Klein–Gordon levels of a spinless particle in a half-screened charge, from both sides

In the continuum in three dimensions (ħ = c = 1, unit mass), (E − V)²ψ = (1 − ∇²)ψ with V = −0.225(1 + e^(−0.05r))/r. The less singular solution is taken at r = 0. Bound the lowest positive E for ℓ = 0, ℓ = 1 and ℓ = 2. Errors are relative to the binding energy 1 − E.

Bounds are rounded outwards (lower ones down, upper ones up). Errors come from the printed numbers.

In each sector, and for any φ(r), completing a square gives 1 − ∇² ≥ M = 1 + φ′ + (2ℓ + 2)φ/r − φ². A solution needs (E − V)² ≥ M somewhere, and V ≤ 0, so E ≥ inf L with L = V + √M. From above, a trial energy E < 1 is at or above the level once ⟨(E − V)²⟩ ≥ 1 + ⟨p²⟩ in some state, so any reduced radial function u gives E ≤ ⟨V⟩ + √(1 + ⟨p²⟩ − ⟨V²⟩ + ⟨V⟩²). From a simple start, and with coefficients from convex optimization, each step adds the term that does best and can be rounded and proved in interval arithmetic, with near ties going to the shorter formula. A few of the others, picked by rank, are compared with it, using unrounded and uncertified optima. The tables give L at a few radii, the lower bound's error, and the time to round and prove it. Errors are measured from the middle of a validated node count's interval.

Take ℓ = 0. As V ≥ −0.45/r, N = ½ + √(0.25 − 0.2025) ≈ 0.717945 gives E ≥ N/√(N² + 0.2025) ≥ 0.847 (7.8%).
1. With φ = 0.29/r + 0.522, M = 0.2059/r² + 0.74124/r + 0.727516 and L ≥ 0.8527, tightest at r ≈ 0.42 and ∞.
2. Adding 1/(5 + r) removes 84% of the error. That gain would be 95% as large with e^(−0.2r) and 38% with e^(−r). With φ = 0.2821/r + 0.515 + 0.09/(5 + r), M = 0.20251959/r² + 0.739437/r + 0.734775 + 0.129222/(r(5 + r)) − 0.0927/(5 + r) − 0.0981/(5 + r)² and L ≥ 0.85715, tightest at r ≈ 1.0 and ∞.
3. Adding r e^(−0.2r) removes 94% of the error. That gain would be 98% as large with r/(25 + r²) and 40% with r/(0.5 + r). With φ = 0.28206/r + 0.5137 + 0.085/(5 + r) + 0.00293r e^(−0.2r), φ′ + 2φ/r = 0.28206/r² + 1.0274/r + 0.085(10 + r)/(r(5 + r)²) + 0.000586(15 − r)e^(−0.2r) and L ≥ 0.857968, tightest at r ≈ 0.14, 2.4 and ∞.
4. Adding e^(−0.2r) removes 44% of the error. That gain would be 88% as large with r/√(4 + r²) and 9.8% with r e^(−5r). With φ = 0.282056/r + 0.5136 + 0.13/(5 + r) + 0.00263r e^(−0.2r) − 0.00865e^(−0.2r), φ′ + 2φ/r = 0.282056/r² + 1.0272/r + 0.13(10 + r)/(r(5 + r)²) + 0.000526(15 − r)e^(−0.2r) + 0.00173(r − 10)e^(−0.2r)/r and L ≥ 0.857992, tightest at r ≈ 0.73 and 3.2.
A node count gives 0.85802281 < E < 0.85802282.
step | L(0.1) | L(0.66) | L(1.7) | L(3.5) | L(7) | error | time
1 | 0.8713 | 0.8535 | 0.8573 | 0.8596 | 0.8604 | 3.7% | 50 ms
2 | 0.86029 | 0.85739 | 0.85745 | 0.85881 | 0.86045 | 0.61% | 0.1 s
3 | 0.857971 | 0.857997 | 0.857980 | 0.858021 | 0.858775 | 0.039% | 0.3 s
4 | 0.858196 | 0.857994 | 0.858011 | 0.857995 | 0.858391 | 0.022% | 0.4 s
u = r e^(−0.65r) has ⟨p²⟩ = 0.4225, ⟨V⟩ = −3653/12960 ≈ −0.2819 and ⟨V²⟩ = 738699/4480000 ≈ 0.1649, so the root is about 1.1563 and E ≤ 0.875 (12%). u = r^0.72 e^(−0.531r) has ⟨p²⟩ ≈ 0.64082045, ⟨V⟩ ≈ −0.32123804 and ⟨V²⟩ ≈ 0.35335141, so the root is about 1.17926372 and E ≤ 0.8580257 (0.0020%). The Schrödinger level, near 0.9091 with its rest mass, is too high by about 36%.

Take ℓ = 1. As V ≥ −0.45/r, N = ½ + √(2.25 − 0.2025) ≈ 1.93091 gives E ≥ N/√(N² + 0.2025) ≥ 0.9739 (50%).
1. With φ = 0.3/r + 0.194, M = 0.81/r² + 0.6596/r + 0.962364 and L ≥ 0.981, tightest at r ≈ 6.2 and ∞.
2. Adding r/(50 + r) removes 99.7% of the error. That gain would be 99.8% as large with e^(−0.02r). With φ = 0.0691/r + 0.2267 − 0.0536r/(50 + r), M = 0.20252519/r² + 0.87547006/r + 0.94860711 − 0.26059248/(50 + r) + 0.02430224r/(50 + r) + 0.0536r/(50 + r)² − 0.00287296r²/(50 + r)² and L ≥ 0.9826515, tightest at r ≈ 7.1 and 28.
3. Adding r e^(−0.1r) removes 97% of the error. That gain would be 98% as large with e^(−0.2r). With φ = 0.06911/r + 0.226372 − 0.053252r/(50 + r) + 0.00006962r e^(−0.1r), φ′ + 4φ/r = 0.20733/r² + 0.905488/r − 0.106504(125 + 2r)/(50 + r)² + 0.000006962(50 − r)e^(−0.1r) and L ≥ 0.98265675, tightest at r ≈ 2.5, 8.0 and 16.
A node count gives 0.982656904 < E < 0.982656905.
step | L(3) | L(6) | L(10) | L(16) | L(30) | error | time
1 | 0.9884 | 0.9810 | 0.9819 | 0.9830 | 0.9834 | 9.6% | 40 ms
2 | 0.9826947 | 0.9826527 | 0.9826541 | 0.9826573 | 0.9826519 | 0.031% | 0.1 s
3 | 0.98265679 | 0.98265678 | 0.98265676 | 0.98265675 | 0.98266316 | 0.00089% | 0.3 s
u = r² e^(−0.22r) has ⟨p²⟩ = 0.0484, ⟨V⟩ ≈ −0.0408417 and ⟨V²⟩ ≈ 0.0024413, so the root is about 1.0235364 and E ≤ 0.982695 (0.22%). u = r^1.89 e^(−0.213r) has ⟨p²⟩ ≈ 0.05085901, ⟨V⟩ ≈ −0.04202633 and ⟨V²⟩ ≈ 0.00264512, so the root is about 1.02468537 and E ≤ 0.9826591 (0.013%).

Take ℓ = 2. As V ≥ −0.45/r, N = ½ + √(6.25 − 0.2025) ≈ 2.95917 gives E ≥ N/√(N² + 0.2025) ≥ 0.98863 (138%).
1. With φ = 0.7/r + 0.101, M = 3.01/r² + 0.4646/r + 0.989799 and L ≥ 0.99478, tightest at r ≈ 17.
2. Adding r/(50 + r) removes 99% of the error. That gain would be 99% as large with e^(−0.02r). With φ = 0.043/r + 0.15 − 0.07189r/(50 + r), M = 0.213151/r² + 0.8871/r + 0.9775 − 0.49704746/(50 + r) + 0.021567r/(50 + r) + 0.07189r/(50 + r)² − 0.0051681721r²/(50 + r)² and L ≥ 0.9952123, tightest at r ≈ 12 and 32.
3. Adding r e^(−0.1r) removes 77% of the error. That gain would be 82% as large with r/(2500 + r²). With φ = 0.055/r + 0.1453 − 0.0622r/(50 + r) + 0.0005024r e^(−0.1r), φ′ + 6φ/r = 0.275/r² + 0.8718/r − 0.1244(175 + 3r)/(50 + r)² + 0.00005024(70 − r)e^(−0.1r) and L ≥ 0.9952163, tightest at r ≈ 9.0, 21 and 40.
A node count gives 0.99521751 < E < 0.99521752.
step | L(9) | L(17) | L(26) | L(40) | L(60) | error | time
1 | 0.99761 | 0.99479 | 0.99503 | 0.99526 | 0.99525 | 9.1% | 50 ms
2 | 0.9952201 | 0.9952148 | 0.9952140 | 0.9952162 | 0.9952671 | 0.11% | 0.1 s
3 | 0.9952164 | 0.9952169 | 0.9952167 | 0.9952164 | 0.9952290 | 0.025% | 0.2 s
u = r³ e^(−0.13r) has ⟨p²⟩ = 0.0169, ⟨V⟩ ≈ −0.0131437 and ⟨V²⟩ ≈ 0.0002312, so the root is about 1.0083856 and E ≤ 0.995242 (0.51%). u = r^2.69 e^(−0.114r) has ⟨p²⟩ ≈ 0.01620336, ⟨V⟩ ≈ −0.01281675 and ⟨V²⟩ ≈ 0.00022811, so the root is about 1.00803746 and E ≤ 0.9952208 (0.069%).

Without the node counts, the best bounds above put the steps from one of these levels to the next between 0.124631 and 0.124668, and between 0.0125572 and 0.0125641.